Density-matrix conditions for a seven-site cluster with 13 bonds in the Hubbard model

The seven sites have one orbital each, and the 13 bonds are 1–2–…–7, 1–7, 2–6, 3–5, 3–7, 4–6, 4–7 and 5–7. The Hamiltonian is H = −t Σ hᵢⱼ + Σ εᵢnᵢ + U Σ nᵢ↑nᵢ↓, where hᵢⱼ = Σσ (c†ᵢσ cⱼσ + h.c.) hops along a bond. Here t = 1 and U = 2, so energies are in units of t. The site energy εᵢ is −1 on sites 3 and 6, and 0 elsewhere.

We bound E₀, the lowest energy of this finite lattice model with eight electrons and any spin, by minimizing ⟨H⟩ under conditions that every two-electron density matrix obeys. The dual solutions are verified in interval arithmetic.

Bounds are rounded outwards (lower ones down, upper ones up). Gaps, gains and their percentages come from the printed numbers.

The one-electron levels are −4.303, −1 (twice), −0.166, 1, 1.269 and 2.200, so eight free electrons close a shell below a gap of 1.166. The best determinant found gives E₀ ≤ −7.8257 and a Lanczos vector of spin 0 over 1225 determinants gives E₀ ≤ −8.1279, a correlation energy of 0.3022.

Averaged over spin rotations and the four permutations of the sites that preserve H, the one- and two-electron density matrices have 287 distinct entries, which fix ⟨H⟩ and are tied by ⟨Σnᵢ⟩ = 8 and ⟨c†c(Σnᵢ − 8)⟩ = 0. Condition D asks for ⟨A†A⟩ ≥ 0 for every combination A of products cc, which gives blocks of 28 singlet and 21 triplet pairs. Alone, it lets all 28 electron pairs take the ground state of two electrons with the one-body terms divided by 7. That energy is at least −1.0919 for a singlet and −0.7577 for a triplet, so E₀ ≥ 28×(−1.0919) = −30.5732. This puts 7.45 electrons in one orbital.

Q does the same for c†c†, and G for c†c less a constant, with 49 charge and 49 spin operators. T1 and T2 ask for ⟨A†A + AA†⟩ ≥ 0 with A made of ccc or of c†cc, in which three-electron terms cancel; T2 has 343 spin-½ and 147 spin-3/2 operators. Symmetry splits the blocks further.

conditions | largest block | seconds | E₀ ≥ | gap/correlation energy
DQ | 17 | 0.1 | −8.599 | 156%
DG | 27 | 0.2 | −8.274 | 48%
DQG | 27 | 0.2 | −8.1771 | 16%
DQG + T1 | 50 | 0.4 | −8.1534 | 8.4%
DQG + T2 terms within a bond | 44 | 0.3 | −8.1771 | 16%
DQG + T2 terms on any two sites | 71 | 0.3 | −8.1722 | 15%
DQG + T1 + T2 | 155 | 2.2 | −8.1329 | 1.7%

The optima found violate the missing conditions by these lowest eigenvalues, for A with a unit vector of coefficients over distinct products of spin orbitals.

optimum | Q (singlet, triplet) | G (charge, spin) | T1 (spin ½, 3/2) | T2 (spin ½, 3/2)
D | −2.8, −2.8 | −3.2, −22 | −2.9, −2.9 | −22, −22
DQ | imposed | −0.11, −0.12 | −0.055, −0.030 | −0.20, −0.13
DG | −0.053, −0.0097 | imposed | −0.050, −0.0087 | −0.069, −0.024
DQG | imposed | imposed | −0.011, −0.0064 | −0.018, −0.0086
DQG + T1 | imposed | imposed | imposed | −0.0051, −0.0036

A most violated T2 operator at the DQG optimum has 2%, 54% and 44% of its weight on one, two and three sites. Of the 0.0442 that T1 and T2 gain together, T1 alone brings 54% and T2 within bonds 0%. Taking one block out of DQG lowers its unrounded bound by 0.136 for G's spin block, 0.071 for Q's singlets, 0.059 for D's singlets, 0.013 for G's charge block and 0.005 for Q's triplets, and by under 0.001 for D's triplets. Some of the uncertified optimal moments compare with the symmetry-averaged trial state's as follows.

moment | DQ | DQG | all five | trial state
⟨n₁⟩ | 1.213 | 1.240 | 1.252 | 1.254
⟨n₂⟩ | 1.269 | 1.281 | 1.295 | 1.298
⟨n₃⟩ | 1.491 | 1.516 | 1.525 | 1.526
⟨n₄⟩ | 0.740 | 0.701 | 0.675 | 0.670
⟨n₇⟩ | 1.055 | 1.045 | 1.054 | 1.055
⟨n₁↑n₁↓⟩ | 0.255 | 0.308 | 0.324 | 0.326
⟨n₂↑n₂↓⟩ | 0.303 | 0.359 | 0.380 | 0.383
⟨n₃↑n₃↓⟩ | 0.499 | 0.545 | 0.556 | 0.559
⟨n₄↑n₄↓⟩ | 0.039 | 0.070 | 0.075 | 0.075
⟨n₇↑n₇↓⟩ | 0.157 | 0.189 | 0.202 | 0.204
⟨h₁₂⟩ | 0.616 | 0.684 | 0.641 | 0.634
⟨h₁₇⟩ | 1.547 | 1.458 | 1.510 | 1.519
⟨h₂₃⟩ | 1.053 | 1.039 | 1.067 | 1.072
⟨h₃₄⟩ | 0.576 | 0.593 | 0.592 | 0.592
⟨h₃₇⟩ | 0.047 | 0.077 | 0.059 | 0.054
⟨S₁·S₂⟩ | −0.077 | −0.074 | −0.049 | −0.047
⟨S₁·S₇⟩ | −0.543 | −0.336 | −0.355 | −0.357
⟨S₂·S₃⟩ | −0.217 | −0.135 | −0.134 | −0.134
⟨S₃·S₄⟩ | −0.058 | −0.042 | −0.035 | −0.034
natural occupation 3 | 1.947 | 1.951 | 1.965 | 1.968
natural occupation 4 | 1.892 | 1.856 | 1.914 | 1.922
natural occupation 5 | 0.137 | 0.106 | 0.078 | 0.074
natural occupation 6 | 0.053 | 0.086 | 0.037 | 0.031

As U varies, the first three rungs give these lower bounds.

U | best determinant | trial spin | E₀ ≤ | DQ | DG | DQG | last gap/correlation energy
−4 | −24.060 | 0 | −24.685 | −68.060 | −24.915 | −24.797 | 18%
1 | −10.3596 | 0 | −10.4274 | −10.574 | −10.452 | −10.4338 | 9.4%
2 | −7.8257 | 0 | −8.1279 | −8.599 | −8.274 | −8.1771 | 16%
4 | −3.749 | 0 | −4.383 | −5.716 | −5.341 | −4.919 | 85%
8 | 1.303 | 1 | 0.774 | −1.190 | −1.399 | −0.151 | 175%
16 | 9.561 | 2 | 9.414 | 7.114 | 4.592 | 8.255 | 788%